# A lower bound for every wave function made of electron pairs in fixed orbitals: 4 electrons in 4 orbitals of the molecule N#CC1=NO1

The molecule C₂N₂O (SMILES N#CC1=NO1, with its heavy atoms numbered from the left). Bond lengths in Å: C3–N4 1.24; N4–O 1.57. We keep 4 electrons in 4 localized RHF/6-31G orbitals, and freeze the other 30. Filled in the mean field: 1 = σ(C3–N4), 2 = p(N4) − p(O). Empty: 3 = σ*(N4–O), 4 = σ*(C3–N4). Only h_pp and the Coulomb and exchange integrals are kept, as no others matter below.

H = Σ h_pq E_pq + ½ Σ (pq|rs) (E_pq E_rs − δ_qr E_ps), where E_pq = a†_p↑ a_q↑ + a†_p↓ a_q↓. It is defined by these rounded integrals, in millihartree, with h_pq = h_qp and (pq|rs) = (qp|rs) = (rs|pq). Any others are zero.
h11 = −2760, h22 = −2008, h33 = −1750, h44 = −1335
(11|11) = 821, (11|22) = 395, (11|33) = 525, (11|44) = 727, (22|22) = 599, (22|33) = 534, (22|44) = 395, (33|33) = 640, (33|44) = 518, (44|44) = 699
(12|12) = 10, (13|13) = 28, (14|14) = 169, (23|23) = 145, (24|24) = 11, (34|34) = 26

Proved bounds are rounded outwards, the gaps between them come from the printed numbers, and a number after “at most” is rounded up. Means, estimates and other approximate numbers below are rounded one at a time, so a list of them can miss its exact total in the last digit, and one that shows as zero may just be small.

Let E be the lowest energy of 4 electrons among states in which each of these orbitals is either empty or doubly occupied (seniority zero). They include perfect pairing, the antisymmetrized geminal power and pair coupled cluster in these orbitals, so a lower bound on E limits the expectation value of H in any of those wave functions.

## Pairs as hard-core bosons

Let b_p = a_p↓ a_p↑ and N_p = b_p†b_p, which is 0 or 1. The b of different orbitals commute, and b_p b_p† = 1 − N_p. On these states
H = Σ_p (2 h_pp + (pp|pp)) N_p + Σ_{p<q} (4 (pp|qq) − 2 K_pq) N_p N_q + Σ_{p<q} K_pq (b_p†b_q + b_q†b_p),
with K_pq = (pq|pq). Count departures from the mean-field state Φ by x_i = 1 − N_i for its filled orbitals and x_a = N_a for its empty ones. Then the first two sums are
D = −6556 + 3139 x1 + 1857 x2 + 1030 x3 + 2157 x4 + 1560 x1x2 − 2044 x1x3 − 2570 x1x4 − 1846 x2x3 − 1558 x2x4 + 2020 x3x4

## A trial state

Moving a pair from i to a raises D by some Δ. If that were the only excitation, it would have the amplitude −t, with t = K/(Δ/2 + √(Δ²/4 + K²)), and would lower the energy by K t. These are the main ones.

| i → a | K | Δ | t | K t |
| --- | --- | --- | --- | --- |
| 1 → 3 | 28 | 2125 | 0.013 | 0.4 |
| 1 → 4 | 169 | 2726 | 0.0618 | 10.4 |
| 2 → 3 | 145 | 1041 | 0.1367 | 19.8 |
| 2 → 4 | 11 | 2456 | 0.004 | 0.0 |

Tuning the amplitudes numerically for the lowest energy gives
ψ = exp(−0.01 b3†b1 − 0.06 b4†b1 − 0.14 b3†b2) Φ.
Summing exactly over its 5 configurations gives ⟨x⟩ ≈ (0.004, 0.019, 0.019, 0.004). D has the mean −6526.0 and the hops −60.5, both rounded up, so E ≤ −6586.5.

## A nearly linear bound on D

The squares will need a positive multiple of each x, so first get rid of most of D's products. They are large, but they are nearly those of the square of the total charge. With y_i = −x_i and y_a = x_a, the sum Σ y is zero, so we may subtract (Σ λ_p y_p)(Σ y). That takes λ_p + λ_q from the coefficient of each y_p y_q, and λ_p from that of x_p, as x² = x. If every y_p y_q had the same coefficient, taking each λ to be half of it would remove them all. In general we tune the λ numerically for the best final bound, together with the bounds on the products that remain. That tuning allows the square of any combination of the b, or of the b†, and not only the simpler squares in the next section. Tuning the λ, with general squares and nothing rounded, reaches a lower bound of about −6586.7 (computed, not proved). With
λ = (1084, 476, 960, 1082),
D = −6556 + 2055 x1 + 1381 x2 + 70 x3 + 1075 x4 − 404 x1x4 − 410 x2x3 − 22 x3x4
Drop the positive products. Bound each negative one by its own x, using x_p (1 − x_q) ≥ 0:
−404 x1x4 ≥ −404 x4, −410 x2x3 ≥ −410 x2, −22 x3x4 ≥ −22 x4
That leaves
D ≥ −6556 + 2055 x1 + 971 x2 + 70 x3 + 649 x4

## Squares that vanish to first order

To first order in its amplitudes, a state like ψ is annihilated by B_i = b_i† + Σ_a t_ia b_a† and by B_a = b_a + Σ_i t_ia b_i. Subtract Σ z_p B_p†B_p from H. That removes the hop between i and a exactly if t_ia = K_ia/(z_i + z_a). The squares of the B also contain z_p x_p + r_p (1 − x_p), where r_p = Σ_q z_q t_pq², which we round up, and the r are what lowers the bound. A hop c between two filled or two empty orbitals becomes a square when |c| (x_p + x_q) is added, so that is taken from the x too. The z should be as large as all this allows. Subtracting μ Σ y trades the filled orbitals' coefficients against the empty ones'. The numerically tuned value μ = −458 leaves room for
z = (1592, 514, 514, 1088)
B1 = b1† + (28/2106) b3† + (169/2680) b4†
B2 = b2† + (145/1028) b3† + (11/1602) b4†
B3 = b3 + (28/2106) b1 + (145/1028) b2
B4 = b4 + (169/2680) b1 + (11/1602) b2

The squares' cross terms also change the hops between two filled or two empty orbitals, to c = K_pq − Σ_s z_s t_ps t_qs. The table below adds up their unrounded sizes for each orbital, and rounds up. The c are about
8.6 for 1–2, 24.2 for 3–4

| orbital | coefficient of x, with μ | z | r | sizes of its leftover hops | what is left |
| --- | --- | --- | --- | --- | --- |
| 1 | 1597 | 1592 | 4.42 | 8.6 | 0.82 |
| 2 | 513 | 514 | 10.28 | 8.6 | 0.68 |
| 3 | 528 | 514 | 10.51 | 24.2 | 0.31 |
| 4 | 1107 | 1088 | 6.36 | 24.2 | 1.16 |

No leftover is negative. Hence E ≥ −6556 − 4.42 − 10.28 − 10.51 − 6.36 = −6587.57.

The lower bound is at most 1.1 below the upper bound. Evaluating each nonnegative part in ψ shows where that slack lies.

| part | slack |
| --- | --- |
| the squares for the filled orbitals | 0.1 |
| the squares for the empty orbitals | 0.1 |
| the squares for the leftover hops | 0.8 |
| the products that were dropped or bounded | 0.1 |
| the leftover terms in x, and rounding | 0.0 |

## Putting the other hops to work

A hop K between two filled or two empty orbitals was paid for by the plain square of b_p + b_q or its adjoint, which doesn't vanish on ψ. Use the square of B_p + B_q instead. It pays for part of the main hops as well, and should win back up to about K Σ_s (t_ps + t_qs)².

| hop | K | estimated gain |
| --- | --- | --- |
| 1–2 | 10 | 0.3 |
| 3–4 | 26 | 0.7 |

Do this for 1–2 and 3–4. So subtract Σ Z_pq B_p†B_q, where the matrix Z has z on its diagonal and these K off it, and is positive definite. The amplitudes must now solve Σ_j Z_ij t_ja + Σ_b t_ib Z_ba = K_ia, and r_p = Σ t_pq Z_qs t_sp. With μ = −450, take
z = (1607, 529, 528, 1103)
B1 = b1† + 0.0117 b3† + 0.0622 b4†
B2 = b2† + 0.137 b3† + 0.0042 b4†
B3 = b3 + 0.0117 b1 + 0.137 b2
B4 = b4 + 0.0622 b1 + 0.0042 b2

The squares' cross terms also change the hops between two filled or two empty orbitals, to c = K_pq − Z_pq − Σ t_ps Z_su t_uq. The table below adds up their unrounded sizes for each orbital, and rounds up. The c are about
−1.4 for 1–2, −1.6 for 3–4

| orbital | coefficient of x, with μ | z | r | sizes of its leftover hops | what is left |
| --- | --- | --- | --- | --- | --- |
| 1 | 1605 | 1607 | 4.38 | 1.4 | 0.98 |
| 2 | 521 | 529 | 9.96 | 1.4 | 0.56 |
| 3 | 520 | 528 | 10.19 | 1.6 | 0.59 |
| 4 | 1099 | 1103 | 6.24 | 1.6 | 0.64 |

No leftover is negative. Rounding the amplitudes leaves hops between filled and empty orbitals whose sizes add up to at most 0.2. Hence E ≥ −6556 − 4.38 − 9.96 − 10.19 − 6.24 − 0.2 = −6586.97.

The lower bound is at most 0.5 below the upper bound. Evaluating each nonnegative part in ψ shows where that slack lies.

| part | slack |
| --- | --- |
| the squares for the filled orbitals | 0.0 |
| the squares for the empty orbitals | 0.0 |
| the squares for the leftover hops | 0.1 |
| the products that were dropped or bounded | 0.1 |
| the leftover terms in x, and rounding | 0.2 |
| rounding of the total and of the rows above | 0.1 |

## Testing a natural-orbital functional

Piris's functional PNOF7 prescribes the means of x_p x_q and b_p†b_q directly, without a wave function. Pair the orbitals as 1–4 and 2–3, and let φ_p = √(⟨x_p⟩(1 − ⟨x_p⟩)). The two orbitals of a pair are excited together, with ⟨b_i†b_a⟩ = −φ_i. Orbitals of different pairs are excited independently, and yet have ⟨b_p†b_q⟩ = −φ_p φ_q. With ⟨x⟩ = 0.004 and 0.02 for the pairs, which is near its minimum, and 0 for any other orbital, its energy is about −6587.5. That is below the bound, so no paired state has these means, and some part of the proof must be negative for them.

| part | value for PNOF7 |
| --- | --- |
| the squares for the filled orbitals | −0.4 |
| the squares for the empty orbitals | −0.7 |
| the squares for the leftover hops | 0.1 |
| the products that were dropped or bounded | 0.1 |
| the leftover terms in x, and rounding | 0.3 |
| rounding of the total and of the rows above | 0.1 |

## Result

So, rounding outwards, −6587.0 ≤ E ≤ −6586.5 is proved for this Hamiltonian. The window is 0.5 millihartree wide, against the 30.5 by which the upper bound lies below the mean-field determinant. Diagonalizing in floating point gives E ≈ −6586.6, which isn't part of the proof.

# The same method for 6 electrons in 5 orbitals of the molecule CH₅NS₂ (SMILES CSSN) with its C–S2–S3–N dihedral at 0°

The molecule CH₅NS₂ (SMILES CSSN, with its heavy atoms numbered from the left), turned about its S2–S3 bond so that the dihedral C–S2–S3–N is 0° (from 86°). Bond lengths in Å: C–S2 1.83; S2–S3 2.02. We keep 6 electrons in 5 localized RHF/cc-pVDZ orbitals, and freeze the other 44. Filled in the mean field: 1 = σ(S2–S3), 2 = σ(C–S2), 3 = sp(N). Empty: 4 = σ*(S2–S3), 5 = σ*(C–S2). Only h_pp and the Coulomb and exchange integrals are kept, as no others matter below.

H = Σ h_pq E_pq + ½ Σ (pq|rs) (E_pq E_rs − δ_qr E_ps), where E_pq = a†_p↑ a_q↑ + a†_p↓ a_q↓. It is defined by these rounded integrals, in units of 5 millihartree, with h_pq = h_qp and (pq|rs) = (qp|rs) = (rs|pq). Any others are zero.
h11 = −492, h22 = −476, h33 = −424, h44 = −336, h55 = −318
(11|11) = 116, (11|22) = 68, (11|33) = 50, (11|44) = 91, (11|55) = 64, (22|22) = 121, (22|33) = 42, (22|44) = 64, (22|55) = 104, (33|33) = 139, (33|44) = 49, (33|55) = 40, (44|44) = 82, (44|55) = 61, (55|55) = 101
(12|12) = 3, (13|13) = 1, (14|14) = 20, (15|15) = 2, (24|24) = 3, (25|25) = 25, (34|34) = 3, (45|45) = 3

Let E be the lowest energy of 6 electrons among states in which each of these orbitals is either empty or doubly occupied (seniority zero).

## Pairs as hard-core bosons

On these states
H = Σ_p (2 h_pp + (pp|pp)) N_p + Σ_{p<q} (4 (pp|qq) − 2 K_pq) N_p N_q + Σ_{p<q} K_pq (b_p†b_q + b_q†b_p),
with K_pq = (pq|pq). Count departures from the mean-field state Φ by x_i = 1 − N_i for its filled orbitals and x_a = N_a for its empty ones. Then the first two sums are
D = −1776 + 404 x1 + 397 x2 + 343 x3 + 174 x4 + 243 x5 + 266 x1x2 + 198 x1x3 − 324 x1x4 − 252 x1x5 + 168 x2x3 − 250 x2x4 − 366 x2x5 − 190 x3x4 − 160 x3x5 + 238 x4x5

## A trial state

| i → a | K | Δ | t | K t |
| --- | --- | --- | --- | --- |
| 1 → 4 | 20 | 254 | 0.0783 | 1.57 |
| 1 → 5 | 2 | 395 | 0.005 | 0.01 |
| 2 → 4 | 3 | 321 | 0.009 | 0.03 |
| 2 → 5 | 25 | 274 | 0.0905 | 2.26 |
| 3 → 4 | 3 | 327 | 0.009 | 0.03 |

Tuning the amplitudes numerically for the lowest energy gives
ψ = exp(−0.08 b4†b1 − 0.01 b4†b2 − 0.09 b5†b2 − 0.01 b4†b3) Φ.
Summing exactly over its 7 configurations gives ⟨x⟩ ≈ (0.006, 0.008, 0.000, 0.007, 0.008). D has the mean −1772.119 and the hops −7.749, both rounded up, so E ≤ −1779.86.

## A nearly linear bound on D

With y_i = −x_i and y_a = x_a, the sum Σ y is zero, so we may subtract (Σ λ_p y_p)(Σ y). Tuning the λ, with general squares and nothing rounded, reaches a lower bound of about −1779.89 (computed, not proved). With
λ = (147, 119, 51, 131, 107),
D = −1776 + 257 x1 + 278 x2 + 292 x3 + 43 x4 + 136 x5 − 46 x1x4 + 2 x1x5 − 2 x2x3 − 140 x2x5 − 8 x3x4 − 2 x3x5
Keep each positive product k_ia x_i x_a whose filled and empty orbitals are joined by a hop, and drop the other positive products. Bound each negative one by its own x, using x_p (1 − x_q) ≥ 0:
−46 x1x4 ≥ −46 x1, −2 x2x3 ≥ −2 x3, −140 x2x5 ≥ −47 x2 − 93 x5, −8 x3x4 ≥ −8 x3, −2 x3x5 ≥ −2 x3
That leaves
D ≥ −1776 + 211 x1 + 231 x2 + 280 x3 + 43 x4 + 43 x5 + 2 x1x5

## Squares that vanish to first order

Subtract Σ z_p B_p†B_p from H. Subtract the square of b_i†b_a + t_ia too, with the weight k_ia, which uses up a kept product and costs k_ia t_ia². That removes the hop between i and a exactly if t_ia = K_ia/(z_i + z_a + k_ia). The numerically tuned value μ = −84 leaves room for
z = (124, 145.2, 195, 125, 125.4)
B1 = b1† + (20/249) b4† + (2/251.4) b5†
B2 = b2† + (3/270.2) b4† + (25/270.6) b5†
B3 = b3† + (3/320) b4†
B4 = b4 + (20/249) b1 + (3/270.2) b2 + (3/320) b3
B5 = b5 + (2/251.4) b1 + (25/270.6) b2

The squares' cross terms also change the hops between two filled or two empty orbitals, to c = K_pq − Σ_s z_s t_ps t_qs. The table below adds up their unrounded sizes for each orbital, and rounds up. The c are about
2.80 for 1–2, 0.91 for 1–3, −0.01 for 2–3, 2.77 for 4–5

| orbital | coefficient of x, with μ | z | r | sizes of its leftover hops | what is left |
| --- | --- | --- | --- | --- | --- |
| 1 | 127 | 124 | 0.815 | 3.71 | 0.105 |
| 2 | 147 | 145.2 | 1.086 | 2.81 | 0.076 |
| 3 | 196 | 195 | 0.011 | 0.92 | 0.091 |
| 4 | 127 | 125 | 0.836 | 2.78 | 0.056 |
| 5 | 127 | 125.4 | 1.248 | 2.78 | 0.068 |

No leftover is negative. The terms k t² add up to at most 0.001. Hence E ≥ −1776 − 0.815 − 1.086 − 0.011 − 0.836 − 1.248 − 0.001 = −1779.997.

The lower bound is at most 0.14 below the upper bound.

| part | slack |
| --- | --- |
| the squares for the filled orbitals | 0.01 |
| the squares for the empty orbitals | 0.01 |
| the squares for the leftover hops | 0.10 |
| the squares of the b_i†b_a + t | 0.00 |
| the products that were dropped or bounded | 0.01 |
| the leftover terms in x, and rounding | 0.01 |

## Putting the other hops to work

A hop K between two filled or two empty orbitals was paid for by the plain square of b_p + b_q or its adjoint, which doesn't vanish on ψ. Use the square of B_p + B_q instead.

| hop | K | estimated gain |
| --- | --- | --- |
| 1–2 | 3 | 0.06 |
| 1–3 | 1 | 0.01 |
| 4–5 | 3 | 0.06 |

Do this for 1–2, 1–3 and 4–5. So subtract Σ Z_pq B_p†B_q, where the matrix Z has z on its diagonal and these K off it, and is positive definite. The amplitudes must now solve Σ_j Z_ij t_ja + Σ_b t_ib Z_ba + k_ia t_ia = K_ia, and r_p = Σ t_pq Z_qs t_sp. With μ = −84, take
z = (127.4, 147.8, 195.8, 127.5, 127.9)
B1 = b1† + 0.0783 b4† + 0.0058 b5†
B2 = b2† + 0.0091 b4† + 0.0905 b5†
B3 = b3† + 0.009 b4† − 0.0001 b5†
B4 = b4 + 0.0783 b1 + 0.0091 b2 + 0.009 b3
B5 = b5 + 0.0058 b1 + 0.0905 b2 − 0.0001 b3

The squares' cross terms also change the hops between two filled or two empty orbitals, to c = K_pq − Z_pq − Σ t_ps Z_su t_uq. The table below adds up their unrounded sizes for each orbital, and rounds up. The c are about
−0.18 for 1–2, −0.09 for 1–3, −0.01 for 2–3, −0.20 for 4–5

| orbital | coefficient of x, with μ | z | r | sizes of its leftover hops | what is left |
| --- | --- | --- | --- | --- | --- |
| 1 | 127 | 127.4 | 0.789 | 0.27 | 0.119 |
| 2 | 147 | 147.8 | 1.064 | 0.2 | 0.064 |
| 3 | 196 | 195.8 | 0.011 | 0.11 | 0.101 |
| 4 | 127 | 127.5 | 0.815 | 0.21 | 0.105 |
| 5 | 127 | 127.9 | 1.218 | 0.21 | 0.108 |

No leftover is negative. Rounding the amplitudes leaves hops between filled and empty orbitals whose sizes add up to at most 0.043. The terms k t² add up to at most 0.001. Hence E ≥ −1776 − 0.789 − 1.064 − 0.011 − 0.815 − 1.218 − 0.043 − 0.001 = −1779.941.

The lower bound is at most 0.09 below the upper bound.

| part | slack |
| --- | --- |
| the squares for the filled orbitals | 0.01 |
| the squares for the empty orbitals | 0.01 |
| the squares for the leftover hops | 0.01 |
| the squares of the b_i†b_a + t | 0.00 |
| the products that were dropped or bounded | 0.01 |
| the leftover terms in x, and rounding | 0.05 |

## Testing a natural-orbital functional

Piris's functional PNOF7 prescribes the means of x_p x_q and b_p†b_q directly, without a wave function. Pair the orbitals as 1–4 and 2–5, and let φ_p = √(⟨x_p⟩(1 − ⟨x_p⟩)). With ⟨x⟩ = 0.007 and 0.009 for the pairs, which is near its minimum, and 0 for any other orbital, its energy is about −1779.99. That is below the bound, so no paired state has these means, and some part of the proof must be negative for them.

| part | value for PNOF7 |
| --- | --- |
| the squares for the filled orbitals | −0.05 |
| the squares for the empty orbitals | −0.06 |
| the squares for the leftover hops | 0.01 |
| the squares of the b_i†b_a + t | 0.00 |
| the products that were dropped or bounded | 0.00 |
| the leftover terms in x, and rounding | 0.05 |

## Result

So, rounding outwards, −1779.95 ≤ E ≤ −1779.86 is proved for this Hamiltonian. The window is 0.09 wide (about 0.45 millihartree), against the 3.86 by which the upper bound lies below the mean-field determinant. Diagonalizing in floating point gives E ≈ −1779.88, which isn't part of the proof.